Sharing the kinetic energy among the terms of the potential −0.5/r^(3/2) − 1/√r in four dimensions

In the continuum in four dimensions, H = −∇² + V(r) (ħ = 1, mass ½), with V(r) = −0.5/r^(3/2) − 1/√r. Bound the lowest level E for ℓ = 0, ℓ = 2 and ℓ = 4 by splitting H into two one-term problems. Errors, in brackets, are relative to the binding energy.

Bounds are rounded outwards (lower ones down, upper ones up), and the scaled levels ε are rounded down. Errors come from the printed numbers.

Give each term a share x of T = −∇². The lowest level of a sum is at least the sum of the lowest levels, which by scaling are 0.0625ε/x³ for −0.5/r^(3/2) and ε/x^(1/3) for −1/√r. Each ε is the level for coefficients of unit size. It depends on λ, where the centrifugal term is (λ² − ¼)/r². Validated node counts bound ε from below. The best shares make ⟨T⟩ equal in the pieces' own ground states. Next, λ²/r² can have its own shares y, so that a piece's kinetic part is proportional to x(−d²/dr² − 1/(4r²)) + yλ²/r², and its own λ is λ√(y/x). The best y make the pieces agree on ⟨1/r²⟩ too. Moments are uncertified, as is a piece's slack, which is its energy in the true state minus its lowest level. Errors are measured from the middle of the true level's interval.

For ℓ = 0, λ = 1, and the true level has −0.417830 < E < −0.417829, ⟨T⟩ ≈ 0.202 and ⟨1/r²⟩ ≈ 0.132. With ε = −0.0178006 and −0.34284, equal shares give −0.0089 − 0.4320, or E ≥ −0.441 (5.5%), and ⟨T⟩ ≈ 0.0534 and 0.288. Shares 0.357 and 0.643 give −0.02445 − 0.39721, or E ≥ −0.4217 (0.93%), with ⟨T⟩ ≈ 0.205 and 0.206, and ⟨1/r²⟩ ≈ 0.154 and 0.127. With both kinds of share:
term | x | y | own λ | ε | level | ⟨1/r²⟩ | share of slack
−0.5/r^(3/2) | 0.19 | 0.433 | 1.5096 | −0.00257205 | −0.023437 | 0.132 | 79%
−1/√r | 0.81 | 0.567 | 0.83666 | −0.367948 | −0.394722 | 0.133 | 21%
This sums to E ≥ −0.41816 (0.079%), so y removes 91% of the error. The radial function exp(−½r/b) has ⟨H⟩ ≈ 0.25/b² − 0.110778/b^(3/2) − 0.553892/√b. At b = 1.11 that is 0.202906 − 0.094726 − 0.525731, so E ≤ −0.41755 (0.067%). The radial function exp(−½(r/b)^1.1) has ⟨H⟩ ≈ 0.374577/b² − 0.148147/b^(3/2) − 0.61439/√b. At b = 1.36 that is 0.202518 − 0.093408 − 0.526835, so E ≤ −0.41772 (0.026%).

For ℓ = 2, λ = 3, and the true level has −0.21173682 < E < −0.21173681, ⟨T⟩ ≈ 0.0785 and ⟨1/r²⟩ ≈ 0.00729. With ε = −0.0000746152 and −0.200595, equal shares give −0.00004 − 0.2527, or E ≥ −0.253 (19%), and ⟨T⟩ ≈ 0.000224 and 0.168. Shares 0.115 and 0.885 give −0.003066 − 0.208932, or E ≥ −0.21200 (0.12%), with ⟨T⟩ ≈ 0.0800 and 0.0787, and ⟨1/r²⟩ ≈ 0.00797 and 0.00725. With both kinds of share:
term | x | y | own λ | ε | level | ⟨1/r²⟩
−0.5/r^(3/2) | 0.044 | 0.127 | 5.0968 | −0.00000403299 | −0.00295903 | 0.00727
−1/√r | 0.956 | 0.873 | 2.8668 | −0.205675 | −0.20878320 | 0.00729
This sums to E ≥ −0.2117423 (0.0026%), so y removes 98% of the error. The radial function r² exp(−½(r/b)^1.2) has ⟨H⟩ ≈ 0.6662641/b² − 0.0588617/b^(3/2) − 0.47517832/√b. At b = 2.91 that is 0.07867929 − 0.01185751 − 0.27855446, so E ≤ −0.2117326 (0.0020%).

For ℓ = 4, λ = 5, and the true level has −0.153913893 < E < −0.153913892, ⟨T⟩ ≈ 0.0543 and ⟨1/r²⟩ ≈ 0.00194. With ε = −0.00000449113 and −0.149577, equal shares give −2×10⁻⁶ − 0.1885, or E ≥ −0.189 (23%), and ⟨T⟩ ≈ 0.0000135 and 0.126. Shares 0.0627 and 0.9373 give −0.0011388 − 0.1528406, or E ≥ −0.153980 (0.043%), with ⟨T⟩ ≈ 0.0545 and 0.0544, and ⟨1/r²⟩ ≈ 0.00204 and 0.00194. With both kinds of share:
term | x | y | own λ | ε | level | ⟨1/r²⟩
−0.5/r^(3/2) | 0.023 | 0.0666 | 8.5083 | −0.000000217958 | −0.00111962 | 0.00194
−1/√r | 0.977 | 0.9334 | 4.8872 | −0.151615 | −0.15279553 | 0.00194
This sums to E ≥ −0.1539152 (0.00085%), so y removes 98% of the error. The radial function r⁴ exp(−½(r/b)^1.2) has ⟨H⟩ ≈ 0.76698233/b² − 0.03265284/b^(3/2) − 0.39496228/√b. At b = 3.76 that is 0.054251240 − 0.004478568 − 0.203686244, so E ≤ −0.15391357 (0.00021%).